Glauber dynamics of the three-state Potts model on the rectangular lattice

Every site of the rectangular lattice (each site has 2 horizontal bonds and 2 vertical bonds) has a colour a, b or c. A configuration's weight has a factor 3 per horizontal bond with equal colours and 5/6 per vertical bond with equal colours. At rate 1 each site is redrawn given the rest. Bound the generator's least nonzero decay rate Δ, for all large periodic systems whose sides are multiples of 6 cells.

All bounds and ranges are rounded outwards (lower limits down, upper ones up). The percentage width comes from the printed bounds.

Dobrushin's bound. A one-site difference between two coupled copies heals at rate 1. It spreads to a neighbour no faster than its influence, the total variation by which it changes that neighbour's law. So Δ ≥ 1 − Σ influence. Throughout, outside neighbours are treated as independent, even if shared or adjacent, which only adds cases. A site's law, as one neighbour (the partner) changes, with one row for each value of its odds, up to symmetry:
other neighbours | odds a:b:c without the partner | odds if the partner is a, b, c | influence (decimals rounded up)
horizontal bond:
horizontal a, vertical bc | 18:5:5 | 54:5:5, 18:15:5, 18:5:15 | 225/608
horizontal a, vertical bb | 108:25:36 | 324:25:36, 36:25:12, 108:25:108 | 0.3935
horizontal a, vertical ab | 15:5:6 | 45:5:6, 5:5:2, 15:5:18 | 435/1064
horizontal a, vertical aa | 25:12:12 | 25:4:4, 25:36:12, 25:12:36 | 1000/2409
vertical bond:
horizontal ab, vertical c | 18:18:5 | 15:18:5, 18:15:5, 108:108:25 | 3/38
horizontal ab, vertical a | 5:6:2 | 25:36:12, 5:5:2, 15:18:5 | 67/876
horizontal aa, vertical b | 54:5:6 | 45:5:6, 324:25:36, 54:5:5 | 9/224
horizontal aa, vertical a | 15:2:2 | 25:4:4, 45:5:6, 45:6:5 | 85/1848
With the largest influences rounded up, 1 − (2·0.4152 + 2·3/38) gives Δ ≥ 0.0117.

Pairs. Minus the generator is a sum H of projectors hₓ = 1 − (conditional average over site x), which commute unless adjacent, so H² ≥ H + Σ{h,h′} over bonds. Also {h,h′} ≥ −c(h + h′), with c the two sites' maximal correlation given the rest. The largest distinct values:
bond | their odds without each other | joint weights | c²
horizontal | 25:12:12, 25:12:12 | [[625,100,100], [100,144,48], [100,48,144]] | 0.17232
vertical | 18:18:5, 18:18:5 | [[1620,1944,540], [1944,1620,540], [540,540,125]] | 9/1444
So the largest c on each bond equals the largest influence, and this gains nothing on Dobrushin.

Clusters. A semidefinite program shares the products in H² among the connected sets of k sites, so that each set's Σb{h,h′} + Σah is ≥ 0 for every boundary. Then Δ ≥ 1 − Σa, summed over the sets that contain a site.
k | shapes | boundary cases | Δ ≥ (each a constant) | Δ ≥ (each a depends on the neighbours) | unknowns in the latter | seconds
2 | 2 | 342 | 0.0118 | 0.114 | 108 | 0.6

Upper bound. Δ ≤ ⟨H²⟩/⟨H⟩ for any test function. Take Σεₓuₓ, with u = 1, 0, 0 on a, b, c and ε changing sign across vertical bonds only. With dₓ = hₓuₓ, the ratio is 1 + 2Σ_bonds Re(ε*ε′)⟨dd′⟩/Σ_sites |ε|²⟨d²⟩. Each average lies between its extremes over all boundary conditions of a surrounding patch:
patch | ⟨d²⟩ | ⟨dd′⟩ horizontal | ⟨dd′⟩ vertical | Δ ≤
8 sites (0.08 s) | 0.115 to 0.183 | −0.0647 to −0.0365 | 0.00365 to 0.00899 | 0.562
10 sites (0.2 s) | 0.126 to 0.18 | −0.064 to −0.039 | 0.00383 to 0.00882 | 0.525
12 sites (1 s) | 0.132 to 0.174 | −0.0636 to −0.0419 | 0.00403 to 0.00866 | 0.473
Per cell, the last is 1 + (−2·0.0419 − 2·0.00403)/(0.174). So 0.114 ≤ Δ ≤ 0.473, a width of 76% of the upper bound.